Testing nine moments of five fermion modes

The c are fermion operators, and n = c†c. Does any state have these means?
  (a) ⟨n₃⟩ = 0.5, ⟨n₄⟩ = 0.3, ⟨n₅⟩ = 0.3, ⟨n₁n₄⟩ = 0.1, ⟨n₁n₅⟩ = 0, ⟨n₃n₄⟩ = 0, ⟨n₃n₅⟩ = 0.1, ⟨n₄n₅⟩ = 0.1, ⟨c†₂c†₄c₅c₃⟩ = 0.1
  (b) ⟨n₃⟩ = 0.5, ⟨n₄⟩ = 0.4, ⟨n₅⟩ = 0.2, ⟨n₁n₄⟩ = 0.1, ⟨n₁n₅⟩ = 0.1, ⟨n₃n₄⟩ = 0.1, ⟨n₃n₅⟩ = 0, ⟨n₄n₅⟩ = 0.1, ⟨c†₂c†₄c₅c₃⟩ = 0
  (c) ⟨n₃⟩ = 0.28, ⟨n₄⟩ = 0.76, ⟨n₅⟩ = 0.24, ⟨n₁n₄⟩ = 0.72, ⟨n₁n₅⟩ = 0.24, ⟨n₃n₄⟩ = 0.08, ⟨n₃n₅⟩ = 0.16, ⟨n₄n₅⟩ = 0.04, ⟨c†₂c†₄c₅c₃⟩ = 0.32
  (d) ⟨n₃⟩ = 0.35, ⟨n₄⟩ = 0.1, ⟨n₅⟩ = 0.45, ⟨n₁n₄⟩ = 0, ⟨n₁n₅⟩ = 0.2, ⟨n₃n₄⟩ = 0.05, ⟨n₃n₅⟩ = 0.05, ⟨n₄n₅⟩ = 0, ⟨c†₂c†₄c₅c₃⟩ = 0.05

(a) For A = x₁·n₃c₂ + x₂·c†₄c₅c₃ + x₃·c†₅c₄c₁ with real x, every state has ⟨A†A + AA†⟩ = xᵀMx ≥ 0 (the T2 condition). Here Mᵢⱼ is the real part of ⟨Oᵢ†Oⱼ + OⱼOᵢ†⟩, for the operators O in A. The given means are real, so the adjoint of each operator has the same mean:
  M₁₁ = ⟨n₃⟩; M₁₂ = −⟨c†₂c†₄c₅c₃⟩; M₁₃ = 0
  M₂₂ = ⟨n₄⟩ − ⟨n₃n₄⟩ + ⟨n₃n₅⟩ − ⟨n₄n₅⟩; M₂₃ = 0
  M₃₃ = ⟨n₅⟩ + ⟨n₁n₄⟩ − ⟨n₁n₅⟩ − ⟨n₄n₅⟩
With the given numbers, M = [[0.5, −0.1, 0], [−0.1, 0.3, 0], [0, 0, 0.3]]. No principal 2 × 2 minor is negative. Completing squares,
  10xᵀMx = 3x₃² + (1/3)(−x₁ + 3x₂)² + (14/3)x₁².

No square has a negative coefficient, which proves nothing by itself. But the means are those of −|11000⟩ − 2|10100⟩ + |10010⟩ + |01010⟩ + |01001⟩ + |00101⟩ − |00011⟩ (created in the order of the modes), of squared norm 10.

(b) With the given numbers, M = [[0.5, 0, 0], [0, 0.2, 0], [0, 0, 0.1]]. Completing squares,
  10xᵀMx = 5x₁² + 2x₂² + x₃².

The means pass, and are those of |11000⟩ + |10010⟩ + |10001⟩ − 2|01100⟩ + |01010⟩ + |00110⟩ + |00011⟩, of squared norm 10.

(c) With the given numbers, M = [[0.28, −0.32, 0], [−0.32, 0.8, 0], [0, 0, 0.68]]. Completing squares,
  25xᵀMx = 17x₃² + (4/5)(−2x₁ + 5x₂)² + (19/5)x₁².

The means pass, and are those of |11100⟩ + 4|11010⟩ + |11001⟩ + |10110⟩ + 2|10101⟩ + |10011⟩ + |01110⟩, of squared norm 25.

(d) With the given numbers, M = [[0.35, −0.05, 0], [−0.05, 0.1, 0], [0, 0, 0.25]]. Completing squares,
  20xᵀMx = 5x₃² + (1/2)(−x₁ + 2x₂)² + (13/2)x₁².

The means pass, and are those of −2|11000⟩ + 2|10100⟩ − 2|10001⟩ + |01100⟩ + |01010⟩ + 2|01001⟩ − |00110⟩ + |00101⟩, of squared norm 20.